Is HMgI linear or bent?

Let ρ be the departure of the H–Mg–I angle of HMgI from 180°, in radians, and model the bend as motion in a whole plane with radius ρ. In cm⁻¹,

H = −6.61∇² + V, V = 3583ρ² + 188ρ⁴.

V was fitted to CCSD(T)/def2-TZVPP energies along a relaxed scan to ρ = 0.8 (rms error under 0.5 cm⁻¹), and K = 6.61 comes from the mass-weighted length of that path's inner part; the rounded numbers define H. Its levels E(n, ℓ) have n radial nodes and angular momentum ℓ. Bound γ = 1 − 4[E(0,1) − E(0,0)]/[E(1,0) − E(0,0)], which is −1 for a harmonic linear molecule and +1 for a rigidly bent one. All claims are about this model, not about experiment.

Bounds, including derived ones, are rounded outwards (lower ones down, upper ones up). Slacks come from the printed numbers.

V is lowest at 180°, with harmonic quantum 2√(6.61·3583) = 307.8. Put t = ρ². The uncertainty relation in sector ℓ is ⟨−∇²⟩⟨t⟩ ≥ (ℓ + 1)², so a line under V(t) gives a bound. V exceeds its tangent at t = b by 188(t − b)². For ℓ = 0, b = 0.04 gives −0.301 + 2√(6.61·3598.04), so E(0,0) ≥ 308.13. For ℓ = 1, b = 0.09 gives −1.523 + 4√(6.61·3616.84), so E(0,1) ≥ 616.95. For ℓ = 2, b = 0.1 gives −1.88 + 6√(6.61·3620.6), so E(0,2) ≥ 926.3.

From above, the radial function ρ^p exp(−kt) has ⟨tʲ⟩ = (p + 1)…(p + j)/(2k)ʲ and kinetic energy 2Kk(1 + ℓ²/p), or 2Kk at ℓ = 0. For ℓ = 0, p = 0 and k = 11.7 give kinetic energy 154.67400 and ⟨V⟩ = 153.11966 + 0.68668, so E(0,0) ≤ 308.4804. For ℓ = 1, p = 1 and k = 11.7 give kinetic energy 309.34800 and ⟨V⟩ = 306.23932 + 2.06005, so E(0,1) ≤ 617.6474. For ℓ = 2, p = 2 and k = 11.7 give kinetic energy 464.02200 and ⟨V⟩ = 459.35897 + 4.12010, so E(0,2) ≤ 927.5011.

Barta's bound, the least local energy Hψ/ψ of a nodeless radial function, can follow the shape of V. The function exp(−12.29976t)(1 + 0.487t)^1.3 has local energy

(308.466 + 300.977t + 59.5526t² + 84.224t³ + 44.5878t⁴)/(1 + 0.487t)²,

which dips to 308.4665 at t = 0 and 308.4667 at t = 0.076. The table gives its minimum, checked by Sturm's theorem, and each bound's slack, which is its distance to the opposite bound in the last row of the final table, relative to the zero-point energy 308.5.

ℓ | Barta's function | bound | slack | slack of the tangent | slack from above
0 | exp(−12.29976t)(1 + 0.487t)^1.3 | 308.466 | 0.0045% | 0.11% | 0.00016%
1 | ρ exp(−15.95804t)(1 + 0.0713t)^60 | 617.6402 | 0.0017% | 0.23% | 0.00065%
2 | ρ² exp(−13.25264t)(1 + 0.2t)^7.8 | 927.460 | 0.010% | 0.39% | 0.0029%

E(1,0) has a node, so Barta's bound does not reach it. Write V = −9.0992 + 3665.72ρ² + 188(ρ² − 0.22)², and replace the square of R = ρ² − 0.22 by RPR ≤ R², where P projects on N states of the oscillator in front, as Bazley and Fox do. That lowers every level and leaves a finite matrix. With Ritz values from above, in N + 1 states:

N | E(0,0) | E(0,1) | E(0,2) | E(1,0) | γ | time
1 | [308.14, 308.49] | [616.97, 617.65] | [926.4, 927.5] | [925.2, 928.2] | [−1.008, −0.990] | 10 ms
2 | [308.47989, 308.47991] | [617.64539, 617.64542] | [927.49202, 927.49204] | [926.8, 928.2] | [−1.0001, −0.9955] | 10 ms
3 | [308.47990, 308.47991] | [617.64541, 617.64542] | [927.49202, 927.49204] | [928.17537, 928.17540] | [−0.995597, −0.995596] | 10 ms

So in this model HMgI is close to the linear limit. E(1,0) − E(0,2), which is zero for an oscillator, lies in [0.68333, 0.68338]; first order in 188ρ⁴ gives 2·188·6.61/3583 = 0.694.

Gaps and ratios use the printed bounds unless stated. Intermediate decimals and uncertified values are each rounded from full precision. The verdict uses the row N = 3.